Casimir bounds for V₆Cr₃ as a ring of 3 diamonds

Sites 1, 4, 7 are Cr³⁺ (s = 3/2); sites 2, 3, 5, 6, 8, 9 are V⁴⁺ (s = 1/2). H = Σ J Sᵢ·Sⱼ over 15 bonds (model values, cm⁻¹):
J = 120 on 2–3, 5–6, 8–9
J = 30 on 1–2, 1–3, 1–8, 1–9, 2–4, 3–4, 4–5, 4–6, 5–7, 6–7, 7–8, 7–9
Bound E₀, the lowest of its 4096 energies, by splitting H into solvable pieces.

Bounds are rounded outwards (lower ones down, upper ones up). Gaps come from the printed bounds.

If H is a sum of pieces, E₀ is at least the sum of their lowest eigenvalues. S(A) sums the spins on the sites A, so S(A)² = Σ s(s+1) + 2Σ Sᵢ·Sⱼ. Two such spins of sizes a and b, coupled to c (written a ⊗ b → c), have S(A)·S(B) = [c(c+1) − a(a+1) − b(b+1)]/2. Images are under the 48 symmetries generated by (8 9), (5 6), (2 3), (2 8)(3 9)(4 7) and (1 4)(5 8)(6 9).

Minimizing each bond, E₀ ≥ −12×30×(1/2)×(3/2 + 1) − 3×120×(1/2)×(1/2 + 1) = −720. That would need S₂·S(1,3,4) = −2×1.25 − 0.75 = −3.25, below its minimum −2.25.

A star is a site with some of its neighbours. A linear program shares the couplings among stars:
  30 S₂·S(1,3) ≥ −30×(1/2)×(2 + 1) = −45 [12 images]
Pairs in several pieces get their full J: 4×30 = 120 on 2–3 (and pairs equivalent by symmetry). So E₀ ≥ −12×45 = −540. Triangles such as S(1,2,3)² gain nothing. Bicliques such as S(1,4)·S(2,3) gain nothing.

S(A)², S(B)² and S(A)·S(B) commute, so mixed pieces are solvable too, bonded or not:
  30 S(1,4)·S(2,3) + 60 S(2,3)² is least at 3 ⊗ 1 → 2: 30×(−4) + 60×2 = 0 [3 images]
Subtract the squares' s(s+1) terms, 360×0.75 = 270. So E₀ ≥ −270.

Any state's mean energy bounds E₀ from above. A collinear state with 2, 3, 5, 6, 8, 9 down frustrates 2–3, 5–6, 8–9 and gives −12×22.5 + 3×30 = −180. In a coupled state Sᵢ acts as gᵢS(A) (projection theorem), with g = 1 at first. Joining A to B adds the energy K times the product S(A)·S(B), where K = Σ J gᵢgⱼ over the bonds between them:
  Align S(1,4,7) to 9/2: g = 1/3.
  S₅ with S₆, 1/2 ⊗ 1/2 → 0: product (0 − 0.75 − 0.75)/2 = −0.75, K = 120, energy −90.
  S₂ with S₃, 1/2 ⊗ 1/2 → 0: product (0 − 0.75 − 0.75)/2 = −0.75, K = 120, energy −90.
  S₈ with S₉, 1/2 ⊗ 1/2 → 0: product (0 − 0.75 − 0.75)/2 = −0.75, K = 120, energy −90.
So E₀ ≤ −3×90 = −270, with S = 9/2 carried by S(1,4,7).

method | certified E₀ | relative gap to −270.00
15 bonds | ≥ −720.00 | 167%
+ 57 stars | ≥ −540.00 | 100%
+ 6 triangles | ≥ −540.00 | 100%
+ 3 bicliques | ≥ −540.00 | 100%
3 pieces as above | ≥ −270.00 | 0
SDP, ⟨O†O⟩ ≥ 0 for O linear in the spins (5 moments, <0.1 s) | ≥ −438.76 | 63%
SDP, O quadratic (38 moments, 0.1 s) | ≥ −287.65 | 6.5%
collinear | ≤ −180.00 | 33%
coupled | ≤ −270.00 | 0

The bounds meet: E₀ = −270 cm⁻¹ exactly, and the coupled state minimizes every piece of the last split at once.